Casimir bounds for spins 1 on a strip of 9 edge-sharing triangles

All 11 sites have spin s = 1. H = Σ J Sᵢ·Sⱼ over 19 bonds:
J = 4 on 1–3, 2–4, 3–5, 4–6, 5–7, 6–8, 7–9, 8–10, 9–11
J = 1 on 1–2, 2–3, 3–4, 4–5, 5–6, 6–7, 7–8, 8–9, 9–10, 10–11
Bound E₀, the lowest of its 177,147 energies, by splitting H into solvable pieces.

Bounds are rounded outwards (lower ones down, upper ones up). Gaps, the slack and its shares come from the printed numbers.

If H is a sum of pieces, E₀ is at least the sum of their lowest eigenvalues. S(A) sums the spins on the sites A, so S(A)² = Σ s(s+1) + 2Σ Sᵢ·Sⱼ. Two such spins of sizes a and b, coupled to c (written a ⊗ b → c), have S(A)·S(B) = [c(c+1) − a(a+1) − b(b+1)]/2. Images are under (1 11)(2 10)(3 9)(4 8)(5 7).

Minimizing each bond, E₀ ≥ −10×1×(1 + 1) − 9×4×1×(1 + 1) = −92. That would need S₃·S(1,2,4,5) = −4×2 = −8, below its minimum −5.

A star is a site with some of its neighbours. A linear program shares the couplings among stars:
  S₃·S(1,2,4,5) ≥ −1×(4 + 1) = −5; likewise S₉·S(7,8,10,11)
  S₅·S(3,6,7) ≥ −1×(3 + 1) = −4; likewise S₇·S(5,6,9)
  S₁·S(2,3) ≥ −1×(2 + 1) = −3; likewise S₁₁·S(9,10)
  2 S₃·S(1,5) ≥ −2×1×(2 + 1) = −6; likewise S₉·S(7,11)
  4 S₄·S(2,6) ≥ −4×1×(2 + 1) = −12; likewise S₈·S(6,10)
  S₅·S(4,7) ≥ −1×(2 + 1) = −3; likewise S₇·S(5,8)
Pairs in several pieces get their full J: 2 + 2×1 = 4 on 1–3, 3–5; 4×1 = 4 on 5–7 (and pairs equivalent by symmetry). So E₀ ≥ −2×5 − 2×4 − 2×3 − 2×6 − 2×12 − 2×3 = −66. No weights do better: ⟨Sᵢ·Sⱼ⟩ = −1 on 1–2, 2–3, 3–4, 3–5, 4–5, 4–6, 5–6, 6–7, 6–8, 7–8, 7–9, 8–9, 9–10, 10–11; −2 on 1–3, 2–4, 5–7, 8–10, 9–11 obeys all such inequalities at this energy. But it makes S(1,2,3)² = 6 + 2×(−2×1 − 2) = −2, below its minimum 0.

Adding triangles:
  S₄·S(2,3,6) ≥ −1×(3 + 1) = −4; likewise S₈·S(6,9,10)
  S₅·S(3,4,7) ≥ −1×(3 + 1) = −4; likewise S₇·S(5,8,9)
  0.5 S(1,2,3)² ≥ 0; likewise S(9,10,11)²
  3 S₃·S(1,5) ≥ −3×1×(2 + 1) = −9; likewise S₉·S(7,11)
  3 S₄·S(2,6) ≥ −3×1×(2 + 1) = −9; likewise S₈·S(6,10)
  0.5 S(5,6,7)² ≥ 0
  S₅·S₇ ≥ −1×(1 + 1) = −2
Pairs in several pieces get their full J: 3 + 1 = 4 on 1–3, 2–4, 3–5, 4–6; 4×1 = 4 on 5–7 (and pairs equivalent by symmetry). Subtract the squares' s(s+1) terms, 4.5×2 = 9. So E₀ ≥ −2×4 − 2×4 − 2×9 − 2×9 − 2 − 9 = −63. Bicliques such as S(1,4)·S(2,3) gain nothing.

S(A)², S(B)² and S(A)·S(B) commute, so mixed pieces are solvable too, bonded or not:
  S₄·S(2,3,5,6) + (1/6) S(2,3,5,6)² is least at 1 ⊗ 3 → 2: (−4) + (1/6)×12 = −2 [2 images]
  S₂·S(1,3) + S(1,3)² is least at 1 ⊗ 1 → 0: (−2) + 2 = 0 [2 images]
  −(1/3) S₂·S(3,5) + (1/6) S(3,5)² is least at 1 ⊗ 1 → 2: −(1/3)×1 + (1/6)×2 = 0 [2 images]
  2 S₃·S(1,5) ≥ −2×1×(2 + 1) = −6; likewise S₉·S(7,11)
  3 S₄·S(2,6) − (1/6) S(2,6)² is least at 1 ⊗ 2 → 1: 3×(−3) − (1/6)×6 = −10 [2 images]
  (4/3) S₅·S(3,7) ≥ −(4/3)×1×(2 + 1) = −4; likewise S₇·S(5,9)
  (2/3) S₆·S(5,7) + (2/3) S(5,7)² is least at 1 ⊗ 1 → 0: (2/3)×(−2) + (2/3)×2 = 0
  −(1/3) S₃·S₆ ≥ −(1/3)×1×1 = −1/3; likewise S₆·S₉
Pairs in several pieces get their full J: 2×2 = 4 on 1–3; 1 + 1/3 − 1/3 = 1 on 2–3; 3 + 1 = 4 on 2–4, 4–6; 1/3 − 1/3 = 0 on 2–5, 2–6, 3–6; 2 + 4/3 + 2×1/3 = 4 on 3–5; 2/3 + 1/3 = 1 on 5–6; 3×4/3 = 4 on 5–7 (and pairs equivalent by symmetry). Subtract the squares' s(s+1) terms, (20/3)×2 = 40/3. So E₀ ≥ −2×2 − 2×6 − 2×10 − 2×4 − 2×1/3 − 40/3 = −58.

Any state's mean energy bounds E₀ from above. A collinear state with 3, 4, 7, 8, 11 down frustrates 1–2, 3–4, 5–6, 7–8, 9–10 and gives −9×4 − 5×1 + 5×1 = −36. In a coupled state Sᵢ acts as gᵢS(A) (projection theorem), with g = 1 at first. Joining A to B adds the energy K times the product S(A)·S(B), where K = Σ J gᵢgⱼ over the bonds between them:
  Align S(1,5) to 2: g = 1/2.
  Align S(2,6) to 2: g = 1/2.
  Align S(7,11) to 2: g = 1/2.
  S(7,11) with S₉, 2 ⊗ 1 → 1: product (2 − 6 − 2)/2 = −3, K = 2×4×(1/2) = 4, energy −12; g scales by (6 − 3)/2 = 3/2 and −1/2.
  S(1,5) with S(7,9,11), 2 ⊗ 1 → 1: product (2 − 6 − 2)/2 = −3, K = 4×(1/2)×(3/4) = 1.5, energy −4.5; g scales by (6 − 3)/2 = 3/2 and −1/2.
  S(1,5,7,9,11) with S₃, 1 ⊗ 1 → 0: product (0 − 2 − 2)/2 = −2, K = 2×4×(3/4) = 6, energy −12.
  S(2,6) with S₄, 2 ⊗ 1 → 1: product (2 − 6 − 2)/2 = −3, K = 2×4×(1/2) = 4, energy −12; g scales by (6 − 3)/2 = 3/2 and −1/2.
  S(2,4,6) with S₁₀, 1 ⊗ 1 → 2: product (6 − 2 − 2)/2 = 1, K = 0, energy 0; g scales by 1/2 and 1/2.
  S(2,4,6,10) with S₈, 2 ⊗ 1 → 1: product (2 − 6 − 2)/2 = −3, K = 4×(3/8) + 4×(1/2) = 3.5, energy −10.5.
So E₀ ≤ −3×12 − 4.5 − 10.5 = −51, with S = 1 carried by S(2,4,6,8,10).

method | certified E₀ | relative gap to −53.144
19 bonds | ≥ −92.000 | 73%
+ 87 stars | ≥ −66.000 | 24%
+ 9 triangles | ≥ −63.000 | 19%
+ 8 bicliques | ≥ −63.000 | 19%
15 pieces as above | ≥ −58.000 | 9.1%
best mixed pieces found on pairs, ≤ 6 connected sites, stars or bicliques (0.3 s) | ≥ −57.674 | 8.5%
SDP, ⟨O†O⟩ ≥ 0 for O linear in the spins (30 moments, <0.1 s) | ≥ −73.140 | 38%
SDP, O quadratic (820 moments, 0.6 s) | ≥ −53.939 | 1.5%
collinear | ≤ −36.000 | 32%
coupled | ≤ −51.000 | 4.0%
matrix-product state (51 multiplets kept, S = 0, 0.9 s) | ≤ −53.144 | 0

Uncertified ⟨Sᵢ·Sⱼ⟩, averaged over images, in the matrix-product state (coupled state in brackets): −0.970 (0.000) on 1–2, −1.466 (−1.500) on 1–3, 0.384 (0.000) on 2–3, −1.578 (−1.500) on 2–4, −0.269 (0.000) on 3–4, −1.373 (−1.500) on 3–5, 0.123 (0.000) on 4–5, −1.321 (−1.313) on 4–6, −0.196 (0.000) on 5–6, −1.346 (−1.125) on 5–7. The last split's slack, −53.144 + 58 = 4.856, divides among its pieces by how far their means in that state (from unrounded correlations) exceed their minima:
piece | mean | minimum | share with images
S₂·S(1,3) + S(1,3)² | 0.48 | 0 | 20%
(4/3) S₅·S(3,7) | −3.63 | −4 | 15%
3 S₄·S(2,6) − (1/6) S(2,6)² | −9.66 | −10 | 14%
2 S₃·S(1,5) | −5.68 | −6 | 13%
(2/3) S₆·S(5,7) + (2/3) S(5,7)² | 0.61 | 0 | 13%
−(1/3) S₃·S₆ | −0.10 | −1/3 | 10%
S₄·S(2,3,5,6) + (1/6) S(2,3,5,6)² | −1.79 | −2 | 9%
−(1/3) S₂·S(3,5) + (1/6) S(3,5)² | 0.16 | 0 | 7%
Rounding makes the shares total 101%.